Raising a lower bound with many small moment matrices: one C–H σ bond and one C–N π bond of the methaniminium ion

The methaniminium ion (CH₄N⁺, SMILES C=[NH2+]). Bond lengths in Å: C–N 1.26; C–H3 1.09. We keep 4 electrons in 4 atom-centred combinations of RHF/6-31G orbitals, and freeze the other 12. They are 1 = sp(C→H3), 2 = s(H3), 3 = p(C), 4 = p(N).

Let a_p and b_p remove an up and a down electron from orbital p, and E_pq = a_p†a_q + b_p†b_q. Then H = Σ h_pq E_pq + ½ Σ (pq|rs) (E_pq E_rs − δ_qr E_ps) is defined by these rounded integrals, with h_pq = h_qp and (pq|rs) = (qp|rs) = (rs|pq). Any others are set to zero. That can drop small repulsion integrals, apart from their mean field, which we add to h. With that and the rounding, this H is only a model of the active space. Energies are in millihartree.
h11 = −2150, h22 = −1676, h33 = −1946, h44 = −1867, h12 = −429, h34 = −132
(11|11) = 820, (11|22) = 503, (11|33) = 623, (11|44) = 334, (22|22) = 829, (22|33) = 378, (22|44) = 238, (33|33) = 626, (33|44) = 350, (44|44) = 724
(12|12) = 14, (13|13) = 72, (23|23) = 4, (34|34) = 5
(11|12) = 4, (11|34) = −14, (22|12) = 26, (22|34) = −6, (33|12) = −10, (33|34) = −8, (44|12) = −7, (44|34) = −14
(13|14) = −5, (13|23) = 3

E₀ is the lowest energy of this finite-basis H for 4 electrons with total spin 0. ⟨H⟩ is linear in the moments γ_pq = ⟨E_pq⟩ and Γ(pq|rs) = ⟨E_pq E_rs⟩ − δ_qr γ_ps, the spin-free one- and two-electron reduced density matrices (RDMs). As H is real, we can take the state to be real, with γ_pq = γ_qp and Γ(pq|rs) = Γ(rs|pq) = Γ(qp|sr). Minimizing ⟨H⟩ over all values of the moments that meet a chosen set of necessary conditions is a semidefinite program, and gives a lower bound (the variational 2-RDM method, or bootstrap).

Our operators are the excitations E_pq, the triplet excitations M_pq = √6 b_p†a_q, the singlet pairs S_pq = b_q a_p + b_p a_q, the triplet pairs T_pq = √6 a_q a_p, the hole pairs S† and T†, and c_p = √2 a_p and c†. The square roots only clear fractions. Averaging a state over all directions of its spin leaves γ and Γ unchanged, so we always do so, for trial states too. Then γ and Γ determine the averages of our operators' products. Normal ordering gives
⟨E_pq†E_rs⟩ = δ_pr γ_qs + Γ(qp|rs)
⟨M_pq†M_rs⟩ = 3δ_pr γ_qs − Γ(qp|rs) − 2Γ(qs|rp)
⟨S_pq†S_rs⟩ = Γ(pr|qs) + Γ(ps|qr)
⟨T_pq†T_rs⟩ = Γ(pr|qs) − Γ(ps|qr)
For holes, add 2δ_pq w_rs + 2δ_rs w_pq − δ_ps w_rq − δ_rq w_ps to each Γ(pq|rs), where w = δ − γ.

The N-representability conditions that we impose are:
- Sum rules, two for the number of electrons and one for the total spin: R = Σ γ_pp − 4, R_pq = Σ_r Γ(pq|rr) − 3γ_pq and V_pq = Σ_r Γ(pr|rq) are zero.
- Box bounds: 0 ≤ γ_pp ≤ 2, 0 ≤ Γ(pp|qq) ≤ 4, and any other γ is within ±1 and Γ within ±2.
- ⟨A†A⟩ ≥ 0 for each single operator A above.
- The square O†O has ⟨O†O⟩ ≥ 0 for every real combination O of the operators in a chosen basis, so that their moment matrix ⟨A†B⟩ is positive semidefinite. It has a block for each type of operator, and the constant 1 counts as type E. Complete blocks give the P (S, T), Q (S†, T†) and G (E, M) conditions.

This H is small enough to diagonalize, so we do that first. To make a trial state, we take the main kets of the exact lowest state, and optimize and round their amplitudes. This trial state, which we don't normalize, gives an upper bound. In its kets, pq creates the singlet pair a_p†b_q† + a_q†b_p†, and pp creates a_p†b_p†.
ψ = 50|11 44⟩ + 45|12 44⟩ + 41|11 34⟩ + 41|12 34⟩ + 28|22 44⟩ + 27|22 34⟩ + 15|11 33⟩ + 15|12 33⟩ + 11|22 33⟩ − 3|33 44⟩ + 2|13 24⟩
Its energy is U ≈ −6213.873, and its correlation energy, counted from the determinant of its most occupied natural orbitals, is 42. The orbitals hold 1.19, 0.81, 0.66 and 1.34 electrons. By the gap we mean U minus the lower bound, and by a gain or loss a rise or fall of the lower bound. We also solve with complete blocks beforehand, and use that bound and E₀ to judge our progress and decide when to stop.

We start with an empty basis. The bound is then −6973.

Small matrices are cheaper than large ones, so instead of enlarging that basis we now choose small sets of operators of one type, and require each set's own moment matrix to be positive semidefinite. Sets may overlap. A step can start a new set, extend one, or merge two, and its cost is the number of new entries below the diagonal. At each step we look for moves that would rule out the current minimizer, and shortlist them by cheap estimates that use ψ. We try each candidate by solving again, and keep the one that gains most for its cost. Those that we show or work through are picked afterwards: the best of each sort of move, and a random sample of the others. Choices are made before rounding, and ties or very near ties are broken arbitrarily. Gains, losses and computed bounds follow from the rounded gaps, so a very small gain or loss shows as zero. Moments, matrix entries, weights and other diagnostics are each rounded from unrounded values, so they can disagree in the last digits, or show as zero when small. Numbers are computed in floating point unless they are called proved. Proved bounds are rounded outwards, and the windows between them come from the printed numbers, as do percentages. By the minimizer we mean the optimal moments, taken near their analytic centre if they aren't unique.

Step 1. The gap is 759. We try 21 candidates, and show 6.
The minimizer has Γ(13|13) = −2 (−0.02 in ψ; coefficient 72 in ⟨H⟩, counting every term with this moment), γ11 = 1, γ33 = 1 and Γ(13|31) = 0. For O = E13 + E31,
⟨O†O⟩ = [γ33 + Γ(13|31)] + [γ11 + Γ(13|31)] + 2Γ(13|13) = 1.00 + 1.00 − 4.00 = −2.00, against 1.0 in ψ.
candidate | a violated O | ⟨O†O⟩ | in ψ | cost | gain
start {E11, E44} | E11 − E44 | −2.0 | 0.69 | 1 | 63
start {E12, E22, E33} | E22 − E33 + 0.9 E12 | −7.6 | 1.3 | 3 | 172
start {E13, E31} | E13 + E31 | −2.0 | 1.0 | 1 | 61
start {M12, M22} | M12 − 0.8 M22 | −7.7 | 3.6 | 1 | 80
start {S11, S33} | S11 + S33 | −8.0 | 1.4 | 1 | 144
start {S11†, S33†} | S11† + S33† | −8.0 | 1.9 | 1 | 144
We start {S11, S33}.

The dual solution is a certificate: it writes ⟨H⟩ as the bound plus nonnegative terms, such as weighted squares. A term's slack is its value in ψ, so the slacks add up to the gap and show where the bound, or ψ, falls short. In a tight certificate, an operator's square can therefore have a large weight only if the operator nearly annihilates ψ. A certificate's split into squares isn't unique, so squares that we quote in different places can come from different splits.

Step 2. The gap is 615. We try 22 candidates, and show 5.
Terms with most slack, taking at most one from each block: 44(2 + Γ(12|22)) has 104; 300(1 − γ34) has 36; 14(2 + Γ(12|12)) has 33.
The minimizer has Γ(12|22) = −2 (0.37 in ψ; coefficient 52 in ⟨H⟩), γ11 = 1, γ12 = 1, γ22 = 1, Γ(11|22) = 1, Γ(12|21) = 1 and Γ(22|22) = 0. For O = S22† + 0.8 S12†,
⟨O†O⟩ = [4 − 4γ22 + 2Γ(22|22)] + 0.64[2 − γ11 − γ22 + Γ(11|22) + Γ(12|21)] + 1.6[2Γ(12|22) − 2γ12] = 0.00 + 1.28 − 9.60 = −8.32, against 0.08 in ψ.
candidate | a violated O | ⟨O†O⟩ | in ψ | cost | gain
start {M21, M22} | M21 − 0.8 M22 | −12 | 0.1 | 1 | 105
start {S11, S22} | S11 + S22 | −8.0 | 3.3 | 1 | 28
start {S13, S14} | S13 − 0.9 S14 | −6.4 | 0.11 | 1 | 27
start {S14, S24} | S24 − 0.9 S14 | −6.4 | 0.03 | 1 | 25
start {S12†, S22†} | S22† + 0.8 S12† | −8.3 | 0.08 | 1 | 126
We start {S12†, S22†}.

Step 3. The gap is 489. We try 22 candidates, and show 5.
Slack in each block or other part of the certificate, leaving out any that rounds to zero: box bounds 287, single operators 158, S 18, S† 26.
The minimizer has Γ(11|12) = −1.72 (0.59 in ψ; coefficient 8 in ⟨H⟩), γ11 = 1.03, γ12 = 1, γ22 = 0.96, Γ(11|11) = 0.06, Γ(11|22) = 0.96 and Γ(12|21) = 0.96. For O = S11† + 0.8 S12†,
⟨O†O⟩ = [4 − 4γ11 + 2Γ(11|11)] + 0.64[2 − γ11 − γ22 + Γ(11|22) + Γ(12|21)] + 1.6[2Γ(11|12) − 2γ12] = 0.00 + 1.24 − 8.70 = −7.46, against 0.03 in ψ.
candidate | a violated O | ⟨O†O⟩ | in ψ | cost | gain
add S11† to {S12†, S22†} | S11† + 0.8 S12† | −7.5 | 0.03 | 2 | 78
start {E11, E44} | E11 − E44 | −1.9 | 0.69 | 1 | 50
start {E14, E31} | E14 − 0.8 E31 | −2.5 | 1.0 | 1 | 18
start {E22, E33} | E22 − E33 | −1.9 | 0.69 | 1 | 34
start {S11†, S34†} | S11† − 0.8 S34† | −5.2 | 1.2 | 1 | 18
We start {E11, E44}.

Step 4. The gap is 439. We try 21 candidates, and show 6.
The off-diagonal moments that lower the minimizer's energy most, relative to ψ, are Γ(13|13) = −0.63 (−0.02 in ψ; coefficient 72 in ⟨H⟩), Γ(13|31) = −0.99 (−0.41 in ψ; coefficient 72 in ⟨H⟩) and Γ(34|44) = 2 (0.66 in ψ; coefficient −28 in ⟨H⟩).
The minimizer has Γ(23|23) = −2 (−0.01 in ψ; coefficient 4 in ⟨H⟩). For A = M23 and B = M32,
⟨A†A⟩ = 3γ33 − 2Γ(22|33) − Γ(23|32) = 0
⟨A†B⟩ = −3Γ(23|23) = 6, ⟨B†B⟩ = 3γ22 − 2Γ(22|33) − Γ(23|32) = 0
So O = A − B has ⟨O†O⟩ = −12, against 2.6 in ψ.
candidate | a violated O | ⟨O†O⟩ | in ψ | cost | gain
add E21 to {E11, E44} | E21 − 0.9 E44 + 0.8 E11 | −5.7 | 0.93 | 2 | 36
add S11† to {S12†, S22†} | S12† + 0.9 S11† | −10 | 0.2 | 2 | 80
start {E21, E22} | E21 − E22 | −2.0 | 0.14 | 1 | 56
start {M23, M32} | M23 − M32 | −12 | 2.6 | 1 | 8
start {S11, S34} | S34 − 0.9 S11 | −6.1 | 2.1 | 1 | 17
start {S11†, S12†, S33†} | S12† + 0.8 S11† + 0.6 S33† | −14 | 0.7 | 3 | 63
We start {E21, E22}.

Step 5. The gap is 383. We try 22 candidates, and show 7.
Terms with most slack: 300(1 − γ34) has 36; 14(2 + Γ(12|12)) has 33.
The minimizer has Γ(33|34) = −2 (0.22 in ψ; coefficient −16 in ⟨H⟩), γ33 = 0.82, γ34 = 1, γ44 = 1.19, Γ(33|33) = 0.13, Γ(33|44) = 0.81 and Γ(34|43) = 0.80. For O = S33† + 0.9 S34†,
⟨O†O⟩ = [4 − 4γ33 + 2Γ(33|33)] + 0.81[2 − γ33 − γ44 + Γ(33|44) + Γ(34|43)] + 1.8[2Γ(33|34) − 2γ34] = 0.98 + 1.30 − 10.80 = −8.52, against 0.07 in ψ.
candidate | a violated O | ⟨O†O⟩ | in ψ | cost | gain
add S11† to {S12†, S22†} | S11† + 0.8 S12† | −6.5 | 0.03 | 2 | 73
start {E14, E31} | E31 − 0.9 E14 | −2.6 | 1.2 | 1 | 15
start {M11, M12} | M12 − 0.8 M11 | −10 | <0.1 | 1 | 45
start {S13, S14} | S13 − 0.9 S14 | −6.2 | 0.11 | 1 | 27
start {S11†, S12†} | S11† + 0.8 S12† | −6.5 | 0.03 | 1 | 43
start {S11†, S22†} | S11† + 0.9 S22† | −6.4 | 2.9 | 1 | 27
start {S33†, S34†} | S33† + 0.9 S34† | −8.5 | 0.07 | 1 | 14
We start {M11, M12}.

Step 6. The gap is 338. We try 23 candidates, and show 4.
candidate | a violated O | ⟨O†O⟩ | in ψ | cost | gain
add M21 to {M11, M12} | M12 − 0.9 M21 | −10 | 4.4 | 2 | 51
add S11† to {S12†, S22†} | S11† + 0.9 S22† | −6.3 | 2.9 | 2 | 29
start {M31, M41} | M41 + 0.8 M31 | −7.1 | 0.20 | 1 | 29
start {S33†, S34†} | S33† + S34† | −9.4 | 0.03 | 1 | 14
We start {M31, M41}.

Step 7. The gap is 309. We try 22 candidates, and show 8.
Off the diagonal, the energy is lowered most by Γ(34|44) = 2 (0.66 in ψ; coefficient −28 in ⟨H⟩), Γ(12|12) = −2 (0.39 in ψ; coefficient 14 in ⟨H⟩), γ34 = 1 (0.88 in ψ; coefficient −264 in ⟨H⟩) and γ12 = 1 (0.96 in ψ; coefficient −858 in ⟨H⟩).
candidate | a violated O | ⟨O†O⟩ | in ψ | cost | gain
add E12 to {E21, E22} | E21 + 0.9 E12 − 0.9 E22 | −2.6 | 1.4 | 2 | 34
add M21 to {M11, M12} | M12 − 0.9 M21 | −10 | 4.4 | 2 | 51
start {M12, M21} | M12 − 0.9 M21 | −10 | 4.4 | 1 | 27
start {M34, M44} | M34 + 0.9 M44 | −7.7 | 0.11 | 1 | 19
start {S11†, S22†} | S11† + 0.9 S22† | −6.4 | 2.9 | 1 | 27
start {S11†, S34†} | S11† − 0.8 S34† | −5.4 | 1.2 | 1 | 19
start {T13, T23} | T23 − 0.9 T13 | −5.1 | 0.03 | 1 | 17
start {T14†, T24†} | T14† + 0.9 T24† | −5.1 | 0.03 | 1 | 17
We start {M12, M21}.

Step 8. The gap is 281.6. We try 22 candidates, and show 5.
Slack by part: box bounds 146, single operators 45, E 39, M 30, S 17, S† 5.
The minimizer has Γ(34|44) = 2 (0.66 in ψ; coefficient −28 in ⟨H⟩), γ33 = 0.83, γ34 = 1, γ44 = 1.18, Γ(34|43) = 0.80 and Γ(44|44) = 0.35. For O = E43 − E44,
⟨O†O⟩ = [γ33 + Γ(34|43)] + [γ44 + Γ(44|44)] − 2[γ34 + Γ(34|44)] = 1.63 + 1.53 − 6.00 = −2.84, against 0.26 in ψ.
candidate | a violated O | ⟨O†O⟩ | in ψ | cost | gain
add E43 to {E11, E44} | E43 − E44 | −2.8 | 0.26 | 2 | 20.9
start {E13, E23} | E13 + 0.8 E23 | −2.7 | 0.01 | 1 | 11.6
start {E43, E44} | E43 − E44 | −2.8 | 0.26 | 1 | 18.7
start {S12, S33} | S33 + 0.9 S12 | −5.7 | 1.0 | 1 | 9.9
start {S34, S44} | S44 − 0.9 S34 | −5.2 | 0.07 | 1 | 19.1
We start {S34, S44}.

Step 9. The gap is 262.5. We try 22 candidates, and show 8.
Terms with most slack: 300(1 − γ34) has 36; the square of E11 − E44 with weight 45 has 31.
candidate | a violated O | ⟨O†O⟩ | in ψ | cost | gain
merge {M11, M12} and {M12, M21} | M21 + 0.8 M11 | −1.5 | 0.12 | 1 | 25.8
add M13 to {M31, M41} | M41 + 0.9 M13 | −8.8 | 1.8 | 2 | 18.3
start {E13, E23, E32} | E13 + 0.9 E23 + 0.9 E32 | −9.3 | 0.43 | 3 | 29.3
start {M12, M22} | M12 + 0.4 M22 | −0.48 | 0.12 | 1 | 25.9
start {M13, M41} | M41 + 0.9 M13 | −8.8 | 1.8 | 1 | 16.3
start {M23, M32} | M23 − M32 | −10 | 2.6 | 1 | 6.4
start {S12, S33} | S33 + 0.9 S12 | −5.7 | 1.0 | 1 | 10.0
start {S11†, S34†} | S11† − 0.8 S34† | −5.4 | 1.2 | 1 | 19.0
We start {M12, M22}.

Step 10. The gap is 236.6. We try 21 candidates, and show 7.
The minimizer has Γ(12|12) = −0.25 (0.39 in ψ; coefficient 14 in ⟨H⟩), γ11 = 1.04, γ12 = 1, γ22 = 0.74, Γ(11|22) = 0.60, Γ(12|21) = 0.60, Γ(12|22) = 0.27 and Γ(22|22) = 0.24. For O = M21 − M22 − 0.8 M12,
⟨O†O⟩ = [3γ11 − 2Γ(11|22) − Γ(12|21)] + [3γ22 − 3Γ(22|22)] + 0.64[3γ22 − 2Γ(11|22) − Γ(12|21)] − 2[3γ12 − 3Γ(12|22)] + 4.8Γ(12|12) − 4.8Γ(12|22) = 1.32 + 1.50 + 0.27 − 4.38 − 1.20 − 1.30 = −3.79, against 0.58 in ψ.
candidate | a violated O | ⟨O†O⟩ | in ψ | cost | gain
merge {M12, M21} and {M12, M22} | M21 − M22 − 0.8 M12 | −3.8 | 0.58 | 1 | 22.1
add M13 to {M31, M41} | M41 + 0.9 M13 | −8.4 | 1.8 | 2 | 17.9
add S33† to {S12†, S22†} | S33† + 0.9 S12† | −5.3 | 2.4 | 2 | 19.0
start {M33, M43} | M43 + 0.9 M33 | −9.2 | 0.48 | 1 | 5.3
start {S11, S34} | S11 − 0.9 S34 | −4.9 | 2.2 | 1 | 13.8
start {T13, T23} | T13 − T23 | −5.8 | 0.07 | 1 | 17.3
start {T14†, T24†} | T14† + T24† | −5.8 | 0.07 | 1 | 17.3
We merge {M12, M21} and {M12, M22}.

Step 11. The gap is 214.5. We try 23 candidates, and show 7.
Off the diagonal, the energy is lowered most by γ34 = 1 (0.88 in ψ; coefficient −264 in ⟨H⟩), Γ(13|31) = −0.84 (−0.41 in ψ; coefficient 72 in ⟨H⟩), Γ(33|34) = 2 (0.22 in ψ; coefficient −16 in ⟨H⟩) and Γ(12|33) = 2 (0.64 in ψ; coefficient −20 in ⟨H⟩).
The minimizer has Γ(13|14) = 2 (0.01 in ψ; coefficient −10 in ⟨H⟩), γ11 = 1.16, γ33 = 0.84, Γ(11|33) = 0.84, Γ(11|44) = 1.60, Γ(13|31) = −0.84 and Γ(14|41) = −0.22. For O = M41 + 0.9 M13,
⟨O†O⟩ = [3γ11 − 2Γ(11|44) − Γ(14|41)] + 0.81[3γ33 − 2Γ(11|33) − Γ(13|31)] − 5.4Γ(13|14) = 0.50 + 1.36 − 10.80 = −8.94, against 1.8 in ψ.
candidate | a violated O | ⟨O†O⟩ | in ψ | cost | gain
add S33† to {S12†, S22†} | S22† + S33† | −5.8 | 2.7 | 2 | 18.9
start {E13, E41} | E13 − 0.8 E41 | −2.6 | 0.50 | 1 | 18.7
start {E41, E42} | E42 − 0.8 E41 | −2.6 | 0.01 | 1 | 11.5
start {M13, M41} | M41 + 0.9 M13 | −8.9 | 1.8 | 1 | 16.9
start {M33, M43} | M43 + 0.9 M33 | −8.8 | 0.48 | 1 | 4.2
start {S33†, S44†} | S44† + 0.9 S33† | −6.4 | 2.3 | 1 | 10.0
start {T13, T23} | T23 − 0.9 T13 | −5.1 | 0.03 | 1 | 17.2
We start {E13, E41}.

Step 12. The gap is 195.8. We try 21 candidates, and show 7.
Slack by part: box bounds 92, single operators 36, E 45, M 3, S 18, S† 2.
The minimizer has Γ(23|23) = −2 (−0.01 in ψ; coefficient 4 in ⟨H⟩), γ22 = 0.81, γ33 = 0.84, Γ(22|22) = 0.20 and Γ(33|33) = 0.14. For O = S22† + S33†,
⟨O†O⟩ = [4 − 4γ22 + 2Γ(22|22)] + [4 − 4γ33 + 2Γ(33|33)] + 4Γ(23|23) = 1.16 + 0.92 − 8.00 = −5.92, against 2.7 in ψ.
candidate | a violated O | ⟨O†O⟩ | in ψ | cost | gain
add S33† to {S12†, S22†} | S22† + S33† | −5.9 | 2.7 | 2 | 18.9
start {E13, E23, E32} | E13 + 0.9 E23 + 0.9 E32 | −9.1 | 0.43 | 3 | 28.5
start {E13, E32} | E13 + 0.8 E32 | −2.6 | 0.59 | 1 | 10.7
start {M33, M43} | M43 + 0.9 M33 | −8.8 | 0.48 | 1 | 4.2
start {M34, M43} | M43 − 0.9 M34 | −9.4 | 3.4 | 1 | 8.9
start {T13, T23} | T23 − 0.9 T13 | −5.1 | 0.03 | 1 | 17.0
start {T14†, T24†} | T14† + 0.9 T24† | −5.1 | 0.03 | 1 | 17.0
We start {T13, T23}.

Steps 13 to 23, showing only what we keep:
step | gap | choice | cost | gain
13 | 178.8 | start {E13, E32} | 1 | 10.5
14 | 168.3 | start {M33, M34, M43} | 3 | 30.7
15 | 137.6 | start {M32, M42} | 1 | 40.5
16 | 97.1 | start {S33†, S44†} | 1 | 13.4
17 | 83.7 | start {S22, S33} | 1 | 7.2
18 | 76.5 | start {S12, S22} | 1 | 4.7
19 | 71.8 | start {S13, S14} | 1 | 4.5
20 | 67.3 | add S34 to {S11, S33} | 2 | 8.4
21 | 58.9 | merge {M31, M41} and {M32, M42} | 4 | 16.7
22 | 42.2 | start {M14, M24} | 1 | 8.5
23 | 33.7 | add E31 to {E13, E41} | 2 | 4.0

We stop here to keep the program small. We end with 17 sets and 30 entries, for which the bound is −6243.56 and the gap is 29.69:
set | loss if removed
E11, E44 | 0.00
E21, E22 | 0.00
E13, E32 | 9.6
E13, E31, E41 | 7.6
M11, M12 | 4.1
M12, M21, M22 | 45.7
M33, M34, M43 | 16.4
M31, M32, M41, M42 | 44.1
M14, M24 | 12.0
S34, S44 | 8.2
S22, S33 | 7.4
S12, S22 | 2.8
S13, S14 | 5.4
S11, S33, S34 | 70.8
S12†, S22† | 1.9
S33†, S44† | 2.1
T13, T23 | 15.0
Merging all the sets of each type would take 141 entries and leave a gap of 13.97.

Completing every block, which gives all of P, Q and G, would leave a gap of 1.952. Adding the T1 and T2 conditions as well, ⟨O†O + OO†⟩ ≥ 0 for every cubic O, would leave 0.097.

For a proof in whole numbers, we take the conditions that we chose, and leave out operators or split blocks wherever that loses little. We then search for whole numbers near their sum-of-squares certificate for 10⟨H⟩, by lattice reduction and simulated annealing, having found nothing good enough for 2⟨H⟩ or 4⟨H⟩. Each Gram matrix Z below is given by its lower triangle. It is positive semidefinite, since in Gaussian elimination no pivot is negative, and a zero pivot has only zeros beside it, and so Σ Z_AB ⟨A†B⟩ ≥ 0.

E32: 43
E13: 30 21
Pivots: 43, 0.07

E41: 117
E13: 70 42
E31: 30 18 8
Pivots: 117, 0.12, 0.29

M12: 409
M11: −246 148
Pivots: 409, 0.04

M22: 565
M21: −490 495
M12: 161 −23 242
Pivots: 565, 70, 1.9

M33: 635
M34: −500 398
M43: 238 −175 126
Pivots: 635, 4.3, 1.0

M14: 525
M24: 338 218
Pivots: 525, 0.39

M32: 308
M31: −209 142
Pivots: 308, 0.18

M41: 668
M42: −547 448
Pivots: 668, 0.08

S34: 40
S44: −40 40
Pivots: 40, 0

S22: 12
S33: 10 12
Pivots: 12, 3.7

S22: 1168
S12: −651 363
Pivots: 1168, 0.16

S13: 137
S14: −80 47
Pivots: 137, 0.28

S33: 1141
S34: −403 143
S11: 171 −60 26
Pivots: 1141, 0.66, 0.13

S22†: 659
S12†: 636 614
Pivots: 659, 0.20

S44†: 662
S33†: −250 95
Pivots: 662, 0.59

T13: 38
T23: −30 24
Pivots: 38, 0.32

Single squares, with |O|² = O†O: 658|T12|²
Sum rules: −13889 R + 3827 R11 − 976 R12 + 1860 R22 + 2512 R33 − 120 R34 + 1852 R44 + 665 V11 − 418 V12 + 302 V22 + 27 V33 + 364 V44
Subtract the averages of all these from 10⟨H⟩. For example, these coefficients of 10⟨H⟩ split as follows:
γ12: −8580 = −8952 (M) − 2544 (S†) + 2928 (sum rules) − 12 (remainder)
γ34: −2640 = −3000 (M) + 360 (sum rules)
Γ(11|34): −280 = −160 (S) − 120 (sum rules)
Γ(12|22): 520 = 1974 (M) − 2604 (S) + 2544 (S†) − 1394 (sum rules)
Γ(13|31): 720 = 71 (E) − 142 (M) + 137 (S) − 38 (T) + 692 (sum rules)
Γ(34|44): −280 = −160 (S) − 120 (sum rules)
The remainder is −62448 − 12γ12 − γ33 − 2Γ(11|12) + 2Γ(12|12) + Γ(33|44), which by the box bounds is at least −62470.
So E₀ ≥ −62470/10. The computed bound was −6243.56, so this shorter proof gives up 3.44.

With the trial state, we have proved −6247.0 ≤ E₀ ≤ −6213.8, a window of 33.2, or 79% of ψ's correlation energy. Our earlier diagonalization gave E₀ ≈ −6214.0, so the lower bound is off by 33.0 and the upper by 0.2.